Ground-state bootstrap of coupled anharmonic modes

On the whole of ℝ², with ħ = 1, H = ½(p_x² + p_y²) + V and
  V = −0.5x² + x⁴ − 0.5y² + y⁴ + xy².
Bound the ground energy E₀ on both sides.

Bounds, including derived ones, are rounded outwards (lower ones down, upper ones up). Widths and growth factors come from the printed numbers, and keep two significant digits.

The ground state is invariant under y → −y. The partial derivatives of V are
  V_x = 4x³ + y² − x
  V_y = 4y³ + 2xy − y
Stationarity, ⟨[H, O]⟩ = 0, gives
  O = xp_x: ⟨p_x²⟩ = 4⟨x⁴⟩ + ⟨xy²⟩ − ⟨x²⟩
  O = yp_y: ⟨p_y²⟩ = 4⟨y⁴⟩ + 2⟨xy²⟩ − ⟨y²⟩
  O = p_x: 4⟨x³⟩ + ⟨y²⟩ − ⟨x⟩ = 0
So E₀ = ⟨ε⟩, with ε = 3x⁴ + 3y⁴ + 2.5xy² − x² − y².

Every state has ⟨O†O⟩ ≥ 0, and the ground state also has ⟨O†[H, O]⟩ ≥ 0, as O cannot lower its energy. For O = ∂_x + W, with a polynomial W, these are ⟨P⟩ ≥ 0 and ⟨N⟩ ≥ 0, where
  P = xV_x + W² − W_x, N = ½V_xx − 2WV_x + 0.5|∇W|², and likewise in the other variables.

From below:
  O = ∂_x − 0.2 + 0.9x − 0.4x² + y²: P₁ = 4.16x⁴ − 0.8x²y² + y⁴ − 0.72x³ + 2.8xy² − 0.03x² − 0.4y² + 0.44x − 0.86
  O = ∂_y + 0.9y: P₂ = 4y⁴ + 2xy² − 0.19y² − 0.9
  ε − 0.5P₁ − 0.5P₂ = 0.92x⁴ + 0.4x²y² + 0.5y⁴ + 0.36x³ + 0.1xy² − 0.985x² − 0.705y² − 0.22x + 0.88
This equals 0.44 + vᵀGv, where the positive pivots of G's Gaussian elimination show that it is a sum of squares:
  v = (y², x², x, 1), G = [0.5, 0.2, 0.05, −0.3525; 0.2, 0.92, 0.18, −0.52; 0.05, 0.18, 0.055, −0.11; −0.3525, −0.52, −0.11, 0.44], pivots ≈ 0.50, 0.84, 0.020, 0.020
Hence E₀ ≥ 0.44.

From above:
  O = ∂_x + 2.9x: N₃ = −23.2x⁴ − 5.8xy² + 11.8x² + 3.705
  O = ∂_y + 2.9y: N₄ = −23.2y⁴ − 11.6xy² + 11.8y² + x + 3.705
  −ε − 0.15N₃ − 0.15N₄ + 0.03V_x = 0.48x⁴ + 0.48y⁴ + 0.12x³ + 0.11xy² − 0.77x² − 0.74y² − 0.18x − 1.1115
This equals −1.75 + vᵀGv:
  v = (y², x², x, 1), G = [0.48, 0, 0.055, −0.37; 0, 0.48, 0.06, −0.4; 0.055, 0.06, 0.03, −0.09; −0.37, −0.4, −0.09, 0.6385], pivots ≈ 0.48, 0.48, 0.016, 0.020
Hence E₀ ≤ 1.75.

Give weight 1 to x and y and weight 2 to each momentum. Both conditions, for all O up to a total weight, and stationarity, for products of two such O, form a semidefinite program in the moments. Its least and greatest ⟨H⟩ bound E₀, and its duals are checked exactly. The width between the bounds is relative to the zero-point energy, E₀ − min V ≈ 1.36.

constraints | free moments | lower | upper | width | seconds
⟨V⟩ with position moments only | 8 | −0.3656 | none | — | 0.02
weight 2, without ⟨O†[H, O]⟩ ≥ 0 | 7 | 0.47 | none | — | 0.03
weight 2 (8 operators) | 10 | 0.47 | 1.71 | 0.91 | 0.04
weight 3 (16 operators) | 20 | 0.981 | 1.10 | 0.088 | 0.07
weight 4 (30 operators) | 30 | 0.993708 | 0.9969 | 0.0023 | 0.2
weight 5 (50 operators) | 48 | 0.99379013 | 0.9937995 | 6.9×10⁻⁶ | 0.5
weight 6 (80 operators) | 65 | 0.99379044 | 0.99379052 | 5.9×10⁻⁸ | 2

Trial states give E₀ ≤ 1.006 (Hartree product) and E₀ ≤ 0.99379046 (44 oscillator states a variable). The bootstrap's upper bound passes the first at weight 4.

With constraints left out at weight 4, each bound's distance from the opposite end of the best interval, [0.99379044, 0.99379046], grows by the factor in brackets:

restriction | lower | upper
momenta appear in no product | 0.972 (×260) | 1.67 (×220)
no O above weight 2 mixes variables | 0.99323 (×6.8) | 1.016 (×7.1)
⟨O†O⟩ only without momenta | 0.65 (×4200) | 1.23 (×76)
⟨O†O⟩ only to weight 3 | 0.9864 (×90) | 1.046 (×17)
no O of weight 4 acts on x | 0.9886 (×63) | 1.042 (×16)

The same constraints bound other means. The further columns are uncertified.

mean of | certified at weight 4 | a loose optimum at weight 2, without ⟨O†[H, O]⟩ ≥ 0 | Hartree product state
x | [−0.1485, −0.1451] | −0.11 | −0.15
x² | [0.3442, 0.3469] | 0.49 | 0.34
y² | [0.3459, 0.3496] | 0.53 | 0.34
x²y² | [0.1263, 0.1291] | 0.26 | 0.12
x⁴ | [0.3084, 0.3098] | 0.27 | 0.30
p_x² | [0.8146, 0.8171] | 0.52 | 0.82

The covariance of x² and y² is in [0.0050, 0.0101], so they are correlated. O = y − 0.18xy − 0.1y³ has zero mean, ⟨O[H, O]⟩ ≤ 0.444 and ⟨O²⟩ ≥ 0.3148, so E₁ − E₀ ≤ 1.411 (diagonalization gives 1.390). The variance of y is at least 0.345, so the dipole sum rule makes its polarizability at least 4 × 0.345² ≥ 0.476.